8 repelling beads joined by 9 springs into two beads bridged by strands of 2, 2 and 5 springs

Classical beads a to h move in three dimensions. Each of the springs ab, ad, ah, bc, cd, ce, ef, fg, gh has the energy r²/2, and each of the 28 pairs of beads adds 1/r, r being their distance. Springs can cross. Enclose the lowest energy E₀.

Bounds are rounded outwards (lower ones down, upper ones up), the best c down, and energies in other dimensions up. Gaps come from the printed bounds.

For any w > 0, 1/r ≥ m(w) − wr²/2 with m = (3/2)w^(1/3), and equality at w = 1/r³. Giving each pair a weight w leaves Σ m(w) plus a quadratic form in the positions, with the matrix Ω = L − L(w), where L is the springs' graph Laplacian and L(w) that of the weights. So Ω ⪰ 0 proves E₀ ≥ Σ m(w).

Equal weights. The degrees are 3, 2, 3, 2, 2, 2, 2, 2, and det(λ − L) = λ(λ − 1)(λ − 2)(λ − 3)(λ − 4)(λ³ − 8λ² + 17λ − 8). Its lowest nonzero root, 0.6571, must cover the eigenvalue 8w of L(w), so w = 0.08213 (rounded down) and E₀ ≥ 18.25.

Paths. There are 9, 10, 9 pairs at graph distances D = 1, 2, 3. Try w = c/D³. By Cauchy–Schwarz a pair's r² is at most D times the sum of r² along a shortest path, so it loads each spring there by c/D², shared equally among such paths. The loads, divided by c, are
ah ce: 1 + 3/4 + 4/9 = 2.1944
ef gh: 1 + 2/4 + 4/9 = 1.9444
fg: 1 + 2/4 + 3/9 = 1.8333
ab ad bc cd: 1 + 2/4 + 2/9 = 1.7222
Loads up to 1 keep Ω ⪰ 0, so c ≈ 0.4557. The unrounded c gives m ≈ 1.1543, 0.5771, 0.3848 and E₀ ≥ 19.62. Testing Ω directly allows c = 0.5646, for 21.07.

Free weights. E is convex in the Gram matrix of the beads, so its minimum in 7 dimensions is easy to find, and its unrounded distances give the best w, here rounded down.
pairs | D | r | w | m
ab ad bc cd | 1 | 1.235 | 0.531 | 1.21466
ah ce | 1 | 1.394 | 0.369 | 1.07589
ef gh | 1 | 1.286 | 0.469 | 1.16542
fg | 1 | 1.262 | 0.497 | 1.18816
ac | 2 | 1.752 | 0.185 | 0.85470
ag cf | 2 | 2.418 | 0.0707 | 0.62025
bd | 2 | 1.408 | 0.358 | 1.06509
be bh de dh | 2 | 2.366 | 0.0754 | 0.63370
eg fh | 2 | 2.234 | 0.0896 | 0.67121
ae ch | 3 | 2.564 | 0.0592 | 0.58461
af cg | 3 | 2.838 | 0.0437 | 0.52835
bf bg df dg | 3 | 3.066 | 0.0347 | 0.48925
eh | 3 | 2.645 | 0.054 | 0.56696
Ω has the diagonal 1.21, 0.36, 1.21, 0.36, 0.808, 0.761, 0.761, 0.808, and exact elimination finds only the positive pivots 1.21, 0.178, 0.296, 0.004, 0.146, 0.007, 0.004. So E₀ ≥ 22.3168. Weights of 14 digits (<0.01 s) give 22.325508, and with the best of 150 descents in 3D,
22.325508 ≤ E₀ ≤ 22.325509.

Relative to the upper bound, the gap is 18% with equal weights, 12% with paths, 5.6% with the best c and under 0.0001% with free weights. The relaxed optimum spans 3 dimensions (numerically), with Σx² = 10.4, 5.83, 0.991 along its principal axes. The best energies found in 1D (30.0862) and in 2D (22.7198) obey the same bound.